Counting the bound states of the well e^(−r⁴)

In the continuum in three dimensions, H = −∇² + V(r) (ħ = 1, mass ½), with V(r) = −80e^(−r⁴). For E = 0, −20 and −50, limit the number N(ℓ) of levels below E with angular momentum ℓ, and the total Σ(2ℓ + 1)N(ℓ).

Limits and their constants are rounded outwards to the digits shown (lower ones down, upper ones up), before being turned into whole counts. The tables' limits and the percentages come from the printed numbers.

In t = ln r, N(ℓ) counts the levels of −d²/dt² − q below −λ², where λ = ℓ + ½ and q = r²(E − V). At E = 0, q = 80r²e^(−r⁴), which peaks at r ≈ 0.84. As q ≤ 34.32 ≤ 6.5², only ℓ ≤ 5 can count (Hardy). Each nodal interval needs its own share of ∫q₊^p dt, where q₊ = max(q, 0) (Bargmann for p = 1, otherwise Glaser–Martin–Grosse–Thirring):
∫q₊ dt = 20√π ≈ 35.449, times 1/2, gives N ≤ 17.73/λ
∫q₊² dt = 800, times 3/16, gives N ≤ 150.0/λ³
∫q₊⁴ dt = 640000, times 945/8192, gives N ≤ 73830/λ⁷
∫√q₊ dt ≈ 9.6410, times 2/π, gives N ≤ 6.14, as V is monotonic (Calogero–Cohn)
Solvable wells in t, with y ∝ r^b, give both limits. Morse's c + A(2y − y²) has ⌈(√A − √(λ² − c))/|b| − ½⌉ levels. Pöschl and Teller's c + Ay/(1 + y)² has ⌈(√(A + b²/4) − 2√(λ² − c))/b − ½⌉ levels. A negative count means none. Interval arithmetic proves:
(a) Aimed at ℓ = 4, y = (r/0.84)^(5/4) allows q ≥ −39.31 + 73(2y − y²), so N ≥ ⌈6.335 − 4√(λ² + 39.31)/5⌉.
(b) Aimed at ℓ = 0, y = (r/0.88)² allows q ≥ −0.11 + 32(2y − y²), so N ≥ ⌈2.328 − √(λ² + 0.11)/2⌉.
(c) Aimed at ℓ = 4, y = (r/0.81)⁴ allows q ≤ 6.84 + 112y/(1 + y)², so N ≤ ⌈2.193 − √(λ² − 6.84)/2⌉ for λ² > 6.84.
(d) Aimed at ℓ = 0, y = (r/0.66)³ allows q ≤ 0.22 + 172y/(1 + y)², so N ≤ ⌈3.901 − 2√(λ² − 0.22)/3⌉.
The table has the three integral limits that depend on λ, which are to be rounded down, and the lettered ones, which are to be rounded up. Then come the range that all the limits prove, Calogero and Cohn's included, and the true N from a validated node count.
ℓ | p=1 | p=2 | p=4 | (a) | (b) | (c) | (d) | proved | N
0 | 35.5 | 1200 | 9460000 | 1.30 | 2.02 | none | 3.79 | 3–4 | 3
1 | 11.9 | 44.5 | 4330 | 1.17 | 1.55 | none | 2.96 | 2–3 | 2
2 | 7.10 | 9.60 | 121 | 0.93 | 1.06 | none | 2.27 | 2–3 | 2
3 | 5.07 | 3.50 | 11.5 | 0.59 | 0.57 | 1.04 | 1.59 | 1–2 | 1
4 | 3.94 | 1.65 | 1.98 | 0.16 | 0.07 | 0.37 | 0.92 | 1 | 1
5 | 3.23 | 0.91 | 0.49 | −0.34 | −0.43 | −0.22 | 0.25 | 0 | 0
The total, 35, is bracketed by 3 + 6 + 10 + 7 + 9 = 35 and 4 + 9 + 15 + 14 + 9 = 51. For ℓ ≤ 5, Bargmann alone allows 198, and all the integrals 84. Numerically, as λ rises from ½, N drops at λ ≈ 1.215, 3.025 and 4.930. These have Σλ ≈ 9.170 and Σλ³ ≈ 149.30, which are 52% and 99.5% of their Lieb–Thirring limits, 17.73 and 150.0.

At E = −20, q = 80r²e^(−r⁴) − 20r², which peaks at r ≈ 0.76 and vanishes at 1.09. As q ≤ 21.56 ≤ 5.5², only ℓ ≤ 4 can count. The integrals are about 20.276, 288.63, 91461 and 6.9546, so N ≤ 10.14/λ, 54.12/λ³, 10560/λ⁷ and 4.43.
(a) Aimed at ℓ = 0, y = (r/0.76)² allows q ≥ −0.16 + 19(2y − y²), so N ≥ ⌈1.679 − √(λ² + 0.16)/2⌉.
(b) Aimed at ℓ = 3, y = (r/0.72)⁶ allows q ≤ 8.82 + 56y/(1 + y)², so N ≤ ⌈0.844 − √(λ² − 8.82)/3⌉ for λ² > 8.82.
(c) Aimed at ℓ = 0, y = (r/0.61)³ allows q ≤ 0.18 + 100y/(1 + y)², so N ≤ ⌈2.871 − 2√(λ² − 0.18)/3⌉.
ℓ | p=1 | p=2 | p=4 | (a) | (b) | (c) | proved | N
0 | 20.3 | 433 | 1360000 | 1.35 | none | 2.70 | 2–3 | 2
1 | 6.76 | 16.1 | 619 | 0.90 | none | 1.92 | 1–2 | 1
2 | 4.06 | 3.47 | 17.4 | 0.41 | none | 1.23 | 1–2 | 1
3 | 2.90 | 1.27 | 1.65 | −0.09 | 0.23 | 0.56 | 0–1 | 1
4 | 2.26 | 0.60 | 0.29 | −0.58 | −0.28 | −0.11 | 0 | 0
The total, 17, is bracketed by 2 + 3 + 5 = 10 and 3 + 6 + 10 + 7 = 26.

At E = −50, q = 80r²e^(−r⁴) − 50r², which peaks at r ≈ 0.61 and vanishes at 0.828. As q ≤ 7.32 ≤ 3.5², only ℓ ≤ 2 can count. The integrals are about 6.5310, 31.252, 1134.3 and 3.8951, so N ≤ 3.266/λ, 5.860/λ³, 130.9/λ⁷ and 2.48.
(a) Aimed at ℓ = 0, y = (r/0.61)^(5/2) allows q ≥ 7.3(2y − y²), so N ≥ ⌈0.580 − 2λ/5⌉.
(b) Aimed at ℓ = 2, y = r/0.61 allows q ≤ 0.02 + 7.3(2y − y²), so N ≤ ⌈2.202 − √(λ² − 0.02)⌉.
(c) Aimed at ℓ = 0, y = (r/0.54)³ allows q ≤ 0.12 + 30.4y/(1 + y)², so N ≤ ⌈1.405 − 2√(λ² − 0.12)/3⌉.
ℓ | p=1 | p=2 | p=4 | (a) | (b) | (c) | proved | N
0 | 6.54 | 46.9 | 16800 | 0.38 | 1.73 | 1.17 | 1–2 | 1
1 | 2.18 | 1.74 | 7.67 | −0.02 | 0.71 | 0.44 | 0–1 | 1
2 | 1.31 | 0.38 | 0.22 | −0.42 | −0.29 | −0.24 | 0 | 0
The total, 4, is bracketed by 1 and 2 + 3 = 5.